The vorticity at which a superconducting ring nucleates in a non-uniform field

The linearized Ginzburg–Landau operator H = (−i∇ − A)² acts on the continuum ring 1/3 < r < 1, with ∂ψ/∂r = 0 at r = 1/3 and ∂ψ/∂r = −2ψ at r = 1. The field is B = −4 + 4r², in the hole too, plus a line of 2/3 flux quanta at the centre, so A_φ = (2/3)/r − 2r + r³. Which angular factor e^(imφ) has the lowest level E, and what is E?

Bounds are rounded outwards (lower ones down, upper ones up). Gaps come from the printed numbers.

The enclosed flux is Φ = 2/3 − 2r² + r⁴ quanta, and sector m has the potential (m − Φ)²/r². Since −1/3 ≤ Φ ≤ 37/81, any m < −1 or m > 1 has a higher potential everywhere than the nearer of those two, and can't be lowest. Put r = 1/3 + (2/3)x and call the radial function f(x). For f > 0 obeying the boundary conditions, a sector's lowest level lies within the range of Hf/f (Barta). When its numerator and denominator are expanded in x^j(1 − x)^(n − j), with n the larger degree, Hf/f is a weighted mean of the ratios of their coefficients. Numerical solutions suggest separating the sectors at 4.6.

m = 0: Hf = [−(6561 + 26244x + 26244x²)f″ − (13122 + 26244x)f′ + (5476 − 18944x + 2176x² + 34048x³ − 2432x⁴ − 20480x⁵ − 2048x⁶ + 4096x⁷ + 1024x⁸)f]/(2916 + 11664x + 11664x²), with f′(1) = −(4/3)f(1) and f′(0) = 0.
  f = 16 − 9x² + 2x³, f′ = −18x + 6x²,
  Hf/f = (102857 + 163376x + 268328x² + 126912x³ − 48192x⁴ − 314880x⁵ + 28608x⁶ + 122496x⁷ − 3072x⁸ − 20480x⁹ − 512x¹⁰ + 1024x¹¹)/(23328 + 93312x + 80190x² − 49572x³ − 40824x⁴ + 11664x⁵).
The ratios are 102857/23328 ≈ 4.41, 1294803/349920 ≈ 3.70, 7559223/2296350 ≈ 3.29, 26865189/8720298 ≈ 3.08, 64174842/21345120 ≈ 3.01, 107269758/35446896 ≈ 3.03, 126734382/40832748 ≈ 3.10, 104800554/32673780 ≈ 3.21, 59011821/17810928 ≈ 3.31, 21478527/6298560 ≈ 3.41, 4551147/1299078 ≈ 3.50, 426465/118098 ≈ 3.61, all below 4.6.

m = −1: Hf = [−(6561 + 26244x + 26244x²)f″ − (13122 + 26244x)f′ + (55696 − 60416x − 28928x² + 54784x³ + 7936x⁴ − 20480x⁵ − 2048x⁶ + 4096x⁷ + 1024x⁸)f]/(2916 + 11664x + 11664x²).
  f = 4 + 2x² − 4x³ + x⁴, f′ = 4x − 12x² + 4x³,
  Hf/f = (49135 − 60416x + 123579x² + 113222x³ − 37164x⁴ + 20736x⁵ − 60096x⁶ − 384x⁷ + 22464x⁸ − 1024x⁹ − 4096x¹⁰ + 256x¹²)/(2916 + 11664x + 13122x² + 2916x³ − 5103x⁴ − 8748x⁵ + 2916x⁶).
The ratios are 49135/2916 ≈ 16.85, 529204/46656 ≈ 11.34, 2701913/333882 ≈ 8.09, 8835832/1417176 ≈ 6.23, 20896074/3979611 ≈ 5.25, 37606536/7788636 ≈ 4.83, 51995250/10882512 ≈ 4.78, 54403920/10920420 ≈ 4.98, 41845491/7795926 ≈ 5.37, 22708836/3852036 ≈ 5.90, 8174277/1246590 ≈ 6.56, 1743768/236196 ≈ 7.38, 166212/19683 ≈ 8.44, all above 4.6.

m = 1: Hf = [−(6561 + 26244x + 26244x²)f″ − (13122 + 26244x)f′ + (7744 + 22528x + 33280x² + 13312x³ − 12800x⁴ − 20480x⁵ − 2048x⁶ + 4096x⁷ + 1024x⁸)f]/(2916 + 11664x + 11664x²).
  f = 16 − 9x² + 2x³, f′ = −18x + 6x²,
  Hf/f = (121001 + 495152x + 506954x² − 223332x³ − 229632x⁴ − 190464x⁵ + 54528x⁶ + 112128x⁷ − 3072x⁸ − 20480x⁹ − 512x¹⁰ + 1024x¹¹)/(23328 + 93312x + 80190x² − 49572x³ − 40824x⁴ + 11664x⁵).
The ratios are 121001/23328 ≈ 5.19, 1826163/349920 ≈ 5.22, 12113529/2296350 ≈ 5.28, 46586259/8720298 ≈ 5.34, 115582626/21345120 ≈ 5.41, 194417334/35446896 ≈ 5.48, 226139850/40832748 ≈ 5.54, 181645902/32673780 ≈ 5.56, 98605269/17810928 ≈ 5.54, 34443063/6298560 ≈ 5.47, 6978717/1299078 ≈ 5.37, 623295/118098 ≈ 5.28, all above 4.6.

So the ground state has m = 0. Polynomials fitted to flatten Hf/f about the numerical energies, checked exactly, for it and for m = 1, which lies about 2.08 higher:
degree | E ≥ | E ≤ | m = 1 level ≥ | ≤ | E's gap/splitting | seconds
3 | 3.0 | 4.4 | 5.19 | 5.52 | 0.67 | 0.01
4 | 3.04 | 3.75 | 5.389 | 5.431 | 0.34 | 0.01
6 | 3.295 | 3.377 | 5.4083 | 5.4104 | 0.039 | 0.03
8 | 3.328 | 3.339 | 5.40920 | 5.40960 | 0.0053 | 0.03
11 | 3.33299 | 3.33333 | 5.409382 | 5.409403 | 1.6e-4 | 0.04
15 | 3.3331565 | 3.3331595 | 5.40939228 | 5.40939251 | 1.4e-6 | 0.06

The candidate sectors' lowest levels are about 6.685 (m = −1), 3.333 (m = 0) and 5.409 (m = 1).

The lowest sector as B is scaled, with the flux line fixed:
factor | m | lower | upper
0.3 | 1 | 3.8269 | 3.8270
0.55 | 0 | 3.5784 | 3.5785
0.85 | 0 | 3.3724 | 3.3725
1 | 0 | 3.3331 | 3.3332
1.1 | 0 | 3.3303 | 3.3304
So E is lower at factor 0.55 than at 0.3, although the field is stronger.